Ground state of a quantum graph with two independent loops and six Dirichlet ends

The wires are AB, AF, BC, BD, CH, DE, EF, EG, GH, AO, CO, DO, FO, GO, HO of length 1. On each, the Hamiltonian is −d²/dx². At an end marked O, ψ = 0. At the vertices A to H, ψ is continuous and its outgoing slopes add up to zero. Bound the lowest level λ₁.

Bounds are rounded outwards (lower ones down, upper ones up), and the tabulated energies are rounded up. Gaps come from the printed bounds.

The total length is 15, and every point has two routes to O that share no wire, so rearrangement onto an interval gives λ₁ ≥ π²/225 ≥ 0.0438.

The torsion function w solves −w″ = 1. Its vertex values, named after the vertices, obey Σ(own − neighbour's)/ℓ = Σℓ/2, summed over a vertex's wires, of lengths ℓ:

6A − 2B − 2F = 3
−2A + 6B − 2C − 2D = 3
−2B + 6C − 2H = 3
−2B + 6D − 2E = 3
−2D + 6E − 2F − 2G = 3
−2A − 2E + 6F = 3
−2E + 6G − 2H = 3
−2C − 2G + 6H = 3

So (A, B, C, D, E, F, G, H) = (240, 303, 231, 261, 303, 240, 231, 213)/118.

wire | ℓ | w, with x from the first end | maximum | ∫w | ∫w²
AB | 1 | 120/59 + 61x/59 − x²/2 | 2.568 at B | 2.384 | 5.709
AF | 1 | 120/59 + x/2 − x²/2 | 2.159 at x = 1/2 | 2.117 | 4.484
BC | 1 | 303/118 − 13x/118 − x²/2 | 2.568 at B | 2.346 | 5.536
BD | 1 | 303/118 + 17x/118 − x²/2 | 2.578 at x = 17/118 | 2.473 | 6.128
CH | 1 | 231/118 + 41x/118 − x²/2 | 2.018 at x = 41/118 | 1.965 | 3.863
DE | 1 | 261/118 + 101x/118 − x²/2 | 2.578 at x = 101/118 | 2.473 | 6.128
EF | 1 | 303/118 − 2x/59 − x²/2 | 2.568 at E | 2.384 | 5.709
EG | 1 | 303/118 − 13x/118 − x²/2 | 2.568 at E | 2.346 | 5.536
GH | 1 | 231/118 + 41x/118 − x²/2 | 2.018 at x = 41/118 | 1.965 | 3.863
AO | 1 | 120/59 − 181x/118 − x²/2 | 2.034 at A | 1.100 | 1.557
CO | 1 | 231/118 − 86x/59 − x²/2 | 1.958 at C | 1.062 | 1.449
DO | 1 | 261/118 − 101x/59 − x²/2 | 2.212 at D | 1.189 | 1.823
FO | 1 | 120/59 − 181x/118 − x²/2 | 2.034 at F | 1.100 | 1.557
GO | 1 | 231/118 − 86x/59 − x²/2 | 1.958 at G | 1.062 | 1.449
HO | 1 | 213/118 − 77x/59 − x²/2 | 1.805 at H | 0.986 | 1.245

For a positive function, the least value of −w″/w is a lower bound (Barta), so λ₁ ≥ 1/max w ≥ 0.3878. As a trial state, w gives λ₁ ≤ ∫w/∫w² ≈ 26.95/56.04, at most 0.4810.

Grounding one more vertex (ψ = 0 there) gives a lowest level of at most λ₂. The new torsion function peaks at 2.045 for A, 1.906 for B, 2.222 for C, 13/8 for D, 1.906 for E, 2.045 for F, 2.222 for G and 2.205 for H. With D grounded it has A = 3/2, B = 3/2, C = 3/2, E = 3/2, F = 3/2, G = 3/2, H = 3/2 and peaks on AB, on AF, on BC, on CH, on EF, on EG and on GH, so Barta gives λ₂ ≥ 0.615.

With more digits, the energy of w is 26.95339/56.03889 ≈ 0.4809765, and its variance is 15/56.03889 − 0.4809765² ≈ 0.036333. Temple's bound is 0.4809765 − 0.036333/(0.615 − 0.4809765), so λ₁ ≥ 0.2098, no better than Barta's 0.3878. Each further step solves −v″ = w and replaces w by v. The table gives its energy and variance, and Temple's bound both with λ₂ ≥ 0.615 and with λ₂ ≥ 1.27, which an exact count of levels proves.

step | upper | variance | lower, with 0.615 | with 1.27 | smaller gap/upper | time so far
1 | 0.4810 | 0.03633 | 0.2098 | 0.4349 | 9.6% | <1 ms
2 | 0.4758842 | 0.00034422 | 0.47340 | 0.47545 | 0.091% | 3 ms
3 | 0.475628 | 2.96×10⁻⁵ | 0.475415 | 0.475590 | 0.0080% | 6 ms
4 | 0.47559904 | 3.57×10⁻⁶ | 0.4755734 | 0.4755945 | 0.00095% | 9 ms